Inner projections for two particles on a 3-sphere, with Lorentzian repulsion

Two spin-½ fermions on the surface of a 3-sphere in ℝ⁴ have H = −½(∇₁² + ∇₂²) + V, with V = 20/(0.25 + r²) along the chord r, for unit radius. E is the lowest level of symmetry ¹D°, whose states are functions of r times (x₁y₂ − x₂y₁)(z₁ − z₂) + (x₁z₂ − x₂z₁)(y₁ − y₂).

Bounds are rounded outwards (lower ones down, upper ones up). Gaps come from the printed numbers.

Write the state as f(r) times the free state with orbital momenta 1 and 2. On f, H = 11/2 + K + V, and means ⟨…⟩ have the weight r⁶(4 − r²)^(3/2) on [0, 2]. Here Krᵏ = ¼k(k + 10) rᵏ − k(k + 5) rᵏ⁻², so Kr² = −14 + 6r² and Kr³ = −24r + (39/4)r³. Its levels are 0, 6, 14, 24, … ⟨Krᵏ⟩ = 0 and ⟨r⟩ = μ = (16384/3465)/π ≈ 1.505105 give ⟨r²⟩ = 7/3, ⟨r³⟩ = (32/13)μ, ⟨r⁴⟩ = 6, ⟨r⁵⟩ = (256/39)μ, ⟨r⁶⟩ = 33/2, ⟨r⁷⟩ = (4096/221)μ and ⟨r⁸⟩ = 143/3.

Schwarz's inequality gives V ≥ |g⟩⟨g|/⟨g²/V⟩ for any g. Choosing g = (K − ε)f makes this weaker repulsion solvable: it lifts as many of K's levels above ε as the quadratic form G = ⟨fg⟩ + ⟨g²/V⟩ has negative directions. Try f = 1, with Kf = 0 and 1/V = (0.25 + r²)/20:
⟨(0.25 + r²)f²⟩ = ⟨1/4 + r²⟩ = 1/4 + 7/3 = 31/12.
So G = (31/240)ε² − ε, negative from 0 to 7.742. K's next level is 6, so this proves only E − 11/2 ≥ 6.

At ε = 7.584, two levels must be lifted:
f = 1 − 0.27r² − 0.068r³
g = −3.804 + 1.632r + 0.42768r² − 0.147288r³
⟨fg⟩ ≈ −0.2610
⟨g²/V⟩ ≈ 0.09764;
f = 1 + 6.2r² + 1.9r³
g = −94.384 − 45.6r − 9.8208r² + 4.1154r³
⟨fg⟩ ≈ ⟨−94.384 − 45.6r − 595.0016r² − 457.9342r³ − 147.52896r⁴ + 6.85596r⁵ + 7.81926r⁶⟩ ≈ −3936.364
⟨g²/V⟩ ≈ ⟨111.35424 + 107.59776r + 494.58213r² + 431.87605r³ + 193.17468r⁴ + 4.9296436r⁵ − 13.732112r⁶ − 4.041652r⁷ + 0.84682586r⁸⟩ ≈ 3936.164.
G ≈ [[−0.16336, 0.00433], [0.00433, −0.200]] is negative definite, so E − 11/2 ≥ 7.584. Bazley's projection on 1, 2, 4, 8 and 16 of K's eigenfunctions gives 6.000, 7.5824, 7.5843500, 7.584359386 and 7.584359397.

Building f from the first n of 1, r², r³, …, with Rayleigh–Ritz in the same, encloses E − 11/2. Gaps are relative to V's shift of this level, about 7.58.
n | lower | upper | gap | time
2 | 7.5824 | 7.5877 | 0.070% | 10 ms
3 | 7.584351 | 7.584366 | 0.00020% | 60 ms
4 | 7.584359374 | 7.584359406 | 4.2×10⁻⁷% | 20 ms
So, with Bazley's lower bound, 13.084359397 ≤ E ≤ 13.084359406.